Grand potential of free fermions on the dual bow-tie lattice with two types of bond at T = 1

The infinite dual bow-tie lattice has sites A, B and C in each cell (r₁,r₂). With a bare letter meaning cell 0, the bonds of type 1 are the translates of A–B, A–C(0,−1) and B–C; those of type 2 are the translates of A–B(1,0) and B–C(−1,0). Spinless fermions hop with the one-particle matrix h, whose elements are −3 on type 1 and −1 on type 2, at zero chemical potential. With Boltzmann's constant 1, bound W = −T ln 2 − Ω, where Ω is the grand potential per site.

Bounds are rounded outwards (lower ones down, upper ones up), and the gaps between them come from the printed numbers.

Over h's eigenvalues ε, Ω = ⟨ε⟩/2 − T⟨ln 2cosh(ε/2T)⟩. So W is the mean of g(x) = ln cosh((1/2)√x) over the spectrum of x = h². As a sum of T ln(1 + x/ν²) over Matsubara frequencies ν, g has derivatives of alternating sign. The largest absolute row sum of h is 8, so x ≤ 64.

Summing the squares in a row of hᵏ gives the diagonal of h²ᵏ.
At A and C, h²: 2×3² + 1² = 19; h⁴: 19² + 10² + 9² + 5×3² = 587; h⁶: 93² + 87² + 47² + 2×30² + 3×18² + 4×9² + 6² = 21559; h⁸: 587² + 416² + 378² + 2×201² + 198² + 2×174² + 99² + 90² + 81² + 57² + 4×27² + 4×18² + 9² = 873071.
At B, h²: 2×3² + 2×1² = 20; h⁴: 20² + 2×9² + 2×6² + 2×3² = 652; h⁶: 2×93² + 2×47² + 2×30² + 2×18² + 4×9² + 2×6² = 24560; h⁸: 652² + 2×378² + 2×294² + 2×198² + 2×99² + 2×81² + 2×57² + 2×36² + 4×27² + 2×9² = 1007044.

For k = 0, 1, …, the moments mₖ = ⟨xᵏ⟩ begin 1, 58/3, 1826/3, 67678/3, 2753186/3, 118935838/3, 5351731310/3, 247842937750/3. The means of (64 − x)xᵏ begin 134/3, 1886/3, 49186/3, 1578206/3, 57268066/3, 2260162322/3.

A Gauss, Radau or Lobatto rule replaces the spectrum by a few weighted nodes with the same moments up to order K, fixing none, one or both ends of x's range as nodes. The others are the roots of a polynomial that is orthogonal under the weight which vanishes at those ends. The rule integrates a Hermite interpolant of g, whose remainder has one sign, so rules with a node at 0 give lower bounds and the others upper bounds.
K = 1: Lobatto gives (67/96) g(0) + (29/96) g(64), so W ≥ 0.999.
   Gauss gives g(58/3), so W ≤ 1.518.
K = 2: Radau gives 0.3859 g(0) + 0.6141 g(913/29), so W ≥ 1.299.
   Radau gives 0.8947 g(943/67) + 0.1053313 g(64) ≈ 1.0789 + 0.3484, so W ≤ 1.428.
K = 3: Lobatto gives 0.3213 g(0) + 0.6357 g(26.08) + 0.04304 g(64) ≈ 0 + 1.186 + 0.142, so W ≥ 1.328.
   Gauss, from the roots of 1057x² − 48563x + 295524, gives 0.6155 g(7.220) + 0.3845 g(38.72) ≈ 0.441 + 0.931, so W ≤ 1.372.
K = 4: Radau, from the roots of 8209x² − 501455x + 6208416, gives 0.2432 g(0) + 0.520616 g(17.2546) + 0.23614 g(43.831) ≈ 0 + 0.7285 + 0.6183, so W ≥ 1.346.
   Radau, from the roots of 379241x² − 14839351x + 69654240, gives 0.5299 g(5.454) + 0.44993 g(33.675) + 0.02019 g(64) ≈ 0.3004 + 0.9950 + 0.0668, so W ≤ 1.363.
K = 5: Lobatto, from the roots of 96742x² − 5274641x + 56606409, gives 0.2204 g(0) + 0.47475 g(14.689) + 0.29584 g(39.833) + 0.008990 g(64) ≈ 0 + 0.5909 + 0.7290 + 0.0297, so W ≥ 1.3496.
   Gauss, from the roots of 125847x³ − 9269045x² + 167840548x − 442182960, gives 0.397187 g(3.1635) + 0.439588 g(23.7772) + 0.163225 g(46.713) ≈ 0.13989 + 0.77040 + 0.44483, so W ≤ 1.3552.

Gaps are relative to the last row's midpoint, W ≈ 1.35, and some odd K are skipped.
K | W ≥ | W ≤ | gap/W
6 | 1.3520 | 1.3541 | 0.16%
7 | 1.35246 | 1.35326 | 0.059%
8 | 1.35280 | 1.35312 | 0.024%
10 | 1.352916 | 1.352964 | 0.0036%
12 | 1.3529335 | 1.3529412 | 0.00057%
14 | 1.3529360 | 1.3529374 | 0.00010%
These rules and 20 exact moments took 0.1 s. The high-temperature series begins with about 2.417 − 3.170 + 7.833 − 24.18 ≈ −17.10, with growing terms. Over a range of T, K = 8 gives:
T | W ≥ | W ≤
4 | 0.561068 | 0.561069
2 | 0.954037 | 0.954039
1 | 1.35280 | 1.35312
1/2 | 1.6254 | 1.6315
1/4 | 1.773 | 1.795

The derivatives of ½√x tanh(√x/2T) and of √x alternate too. At K = 14, the first gives the energy −1.852637 ≤ ⟨H − μN⟩ ≤ −1.852621 per site, hence for the entropy s = (⟨H − μN⟩ − Ω)/T, 0.193446 ≤ s ≤ 0.193464. The second gives −1.958 ≤ Ω ≤ −1.941 at T = 0.